Ground-state bootstrap of coupled anharmonic modes

On the whole of ℝ³, with ħ = 1, H = 0.5p_x² + p_y² + 0.5p_z² + V and
  V = 0.5x² + 0.5x⁴ − y² + y⁴ + 0.5z² + z⁴ + 0.1x²y − 0.5xyz − 0.25y²z².
Bound the ground energy E₀ on both sides.

Bounds, including derived ones, are rounded outwards (lower ones down, upper ones up). Widths and growth factors come from the printed numbers.

The ground state is invariant under (x, z) → (−x, −z). The partial derivatives of V are
  V_x = 2x³ + 0.2xy − 0.5yz + x
  V_y = 4y³ − 0.5yz² + 0.1x² − 0.5xz − 2y
  V_z = −0.5y²z + 4z³ − 0.5xy + z
Stationarity, ⟨[H, O]⟩ = 0, gives
  O = xp_x: ⟨p_x²⟩ = 2⟨x⁴⟩ + 0.2⟨x²y⟩ − 0.5⟨xyz⟩ + ⟨x²⟩
  O = yp_y: ⟨p_y²⟩ = 2⟨y⁴⟩ − 0.25⟨y²z²⟩ + 0.05⟨x²y⟩ − 0.25⟨xyz⟩ − ⟨y²⟩
  O = zp_z: ⟨p_z²⟩ = −0.5⟨y²z²⟩ + 4⟨z⁴⟩ − 0.5⟨xyz⟩ + ⟨z²⟩
  O = p_y: 4⟨y³⟩ − 0.5⟨yz²⟩ + 0.1⟨x²⟩ − 0.5⟨xz⟩ − 2⟨y⟩ = 0
  O = xp_z − zp_x: −2⟨x³z⟩ − 0.5⟨xy²z⟩ + 4⟨xz³⟩ − 0.5⟨x²y⟩ − 0.2⟨xyz⟩ + 0.5⟨yz²⟩ = 0
So E₀ = ⟨ε⟩, with ε = 1.5x⁴ + 3y⁴ − 0.75y²z² + 3z⁴ + 0.25x²y − 1.25xyz + x² − 2y² + z².

Every state has ⟨O†O⟩ ≥ 0, and the ground state also has ⟨O†[H, O]⟩ ≥ 0, as O cannot lower its energy. For O = ∂_x + W, with a polynomial W, these are ⟨P⟩ ≥ 0 and ⟨N⟩ ≥ 0, where
  P = xV_x + W² − W_x, N = ½V_xx − 2WV_x + 0.5W_x² + W_y² + 0.5W_z², and likewise in the other variables, with their own ⟨p²⟩ from above as the first term of P.

From below:
  O = ∂_x + 1.3x − 0.1yz: P₁ = 2x⁴ + 0.01y²z² + 0.2x²y − 0.76xyz + 2.69x² − 1.3
  O = ∂_y + 0.7y + 0.1x² − 0.1xz: P₂ = 0.01x⁴ − 0.02x³z + 0.01x²z² + 2y⁴ − 0.25y²z² + 0.19x²y − 0.39xyz − 0.51y² − 0.7
  O = ∂_z + 1.4z − 0.1xy: P₃ = 0.01x²y² − 0.5y²z² + 4z⁴ − 0.78xyz + 2.96z² − 1.4
  ε − 0.5P₁ − P₂ − 0.5P₃ = 0.49x⁴ + 0.02x³z − 0.005x²y² − 0.01x²z² + y⁴ − 0.255y²z² + z⁴ − 0.04x²y − 0.09xyz − 0.345x² − 1.49y² − 0.48z² + 2.05
This equals 1.24 + Σ vᵀGv, where the positive pivots of G's Gaussian elimination show that it is a sum of squares:
  v = (z², y², xz, x², 1), G = [1, −0.153, 0, −0.02, −0.24; −0.153, 1, −0.011, −0.0115, −0.745; 0, −0.011, 0.03, 0.01, 0; −0.02, −0.0115, 0.01, 0.49, −0.199; −0.24, −0.745, 0, −0.199, 0.81], pivots ≈ 1.0, 0.98, 0.030, 0.49, 0.031
  v = (yz, xy, x), G = [0.051, 0.011, −0.045; 0.011, 0.018, −0.02; −0.045, −0.02, 0.053], pivots ≈ 0.051, 0.016, 0.0065
Hence E₀ ≥ 1.24.

From above:
  O = ∂_x + 2.2x: N₄ = −8.8x⁴ − 0.88x²y + 2.2xyz − 1.4x² + 0.1y + 2.92
  O = ∂_y + 2.4y: N₅ = −19.2y⁴ + 2.4y²z² − 0.48x²y + 2.4xyz + 15.6y² − 0.25z² + 4.76
  O = ∂_z + 2.8z: N₆ = 2.8y²z² − 22.4z⁴ + 2.8xyz − 0.25y² + 0.4z² + 4.42
  −ε − 0.24N₄ − 0.18N₅ − 0.19N₆ = 0.612x⁴ + 0.456y⁴ − 0.214y²z² + 1.256z⁴ + 0.0476x²y − 0.242xyz − 0.664x² − 0.7605y² − 1.031z² − 0.024y − 2.3974
This equals −3.4 + vᵀGv:
  v = (z², y², xz, x², y, 1), G = [1.256, −0.107, 0, −0.11, 0, −0.5155; −0.107, 0.456, 0, 0, 0, −0.42; 0, 0, 0.22, 0, −0.121, 0; −0.11, 0, 0, 0.612, 0.0238, −0.332; 0, 0, −0.121, 0.0238, 0.0795, −0.012; −0.5155, −0.42, 0, −0.332, −0.012, 1.0026], pivots ≈ 1.3, 0.45, 0.22, 0.60, 0.012, 0.060
Hence E₀ ≤ 3.4.

Give weight 1 to x, y and z and weight 2 to each momentum. Both conditions, for all O up to a total weight, and stationarity, for products of two such O, form a semidefinite program in the moments. Its least and greatest ⟨H⟩ bound E₀, and its duals are checked exactly. The width between the bounds is relative to the zero-point energy, E₀ − min V ≈ 2.38.

constraints | free moments | lower | upper | width | seconds
⟨V⟩ with position moments only | 18 | −0.2501 | none | — | 0.02
weight 2, without ⟨O†[H, O]⟩ ≥ 0 | 16 | 1.31 | none | — | 0.03
weight 2 (13 operators) | 24 | 1.31 | 3.29 | 0.83 | 0.04
weight 3 (32 operators) | 68 | 2.113 | 2.27 | 0.066 | 0.3
weight 4 (71 operators) | 135 | 2.125686 | 2.1297 | 0.0017 | 5
weight 5 (140 operators) | 274 | 2.12576463 | 2.125778 | 5.6×10⁻⁶ | 65

Trial states give E₀ ≤ 2.1279 (Hartree product) and E₀ ≤ 2.12576505 (24 oscillator states a variable). The bootstrap's upper bound passes the first at weight 5.

With constraints left out at weight 3, each bound's distance from the opposite end of the best interval, [2.12576463, 2.12576505], grows by the factor in brackets:

restriction | lower | upper
momenta appear in no product | 2.103 (×1.8) | 3.20 (×7.4)
no O above weight 2 mixes three variables | 2.113 (×1.0) | 2.27 (×1.0)
⟨O†O⟩ only to weight 2 | 1.31 (×64) | 3.28 (×8.0)
no O of weight 3 acts on x | 2.00 (×9.9) | 2.47 (×2.4)
no O of weight 3 acts on y | 1.58 (×43) | 2.72 (×4.1)

The same constraints bound other means. The further columns are uncertified.

mean of | certified at weight 3 | a loose optimum at weight 2, without ⟨O†[H, O]⟩ ≥ 0 | Hartree product state
y | [−0.09, 0.06] | −0.0055 | −0.013
x² | [0.299, 0.311] | 0.3815 | 0.31
y² | [0.417, 0.497] | 0.76 | 0.46
z² | [0.255, 0.270] | 0.35 | 0.26
x²y² | [0.125, 0.171] | 0.29 | 0.14
y²z² | [0.109, 0.154] | 0.27 | 0.12
xz | [−0.007, 0.006] | −0.00033 | 0 within 10⁻⁴
x⁴ | [0.259, 0.273] | 0.1456 | 0.26
p_x² | [0.822, 0.841] | 0.66 | 0.83

The loose optimum has ⟨x⁴⟩/⟨x²⟩² = 1.00, as if |x| took a single value, while the true ratio is in [2.67, 3.06]. O = x − 0.02z − 0.02xy + 0.05yz − 0.07x³ has zero mean, ⟨O[H, O]⟩ ≤ 0.4461 and ⟨O²⟩ ≥ 0.2633, so E₁ − E₀ ≤ 1.695 (diagonalization gives 1.622). The variance of y is at least 0.408, so the dipole sum rule makes its polarizability at least 2 × 0.408² ≥ 0.332.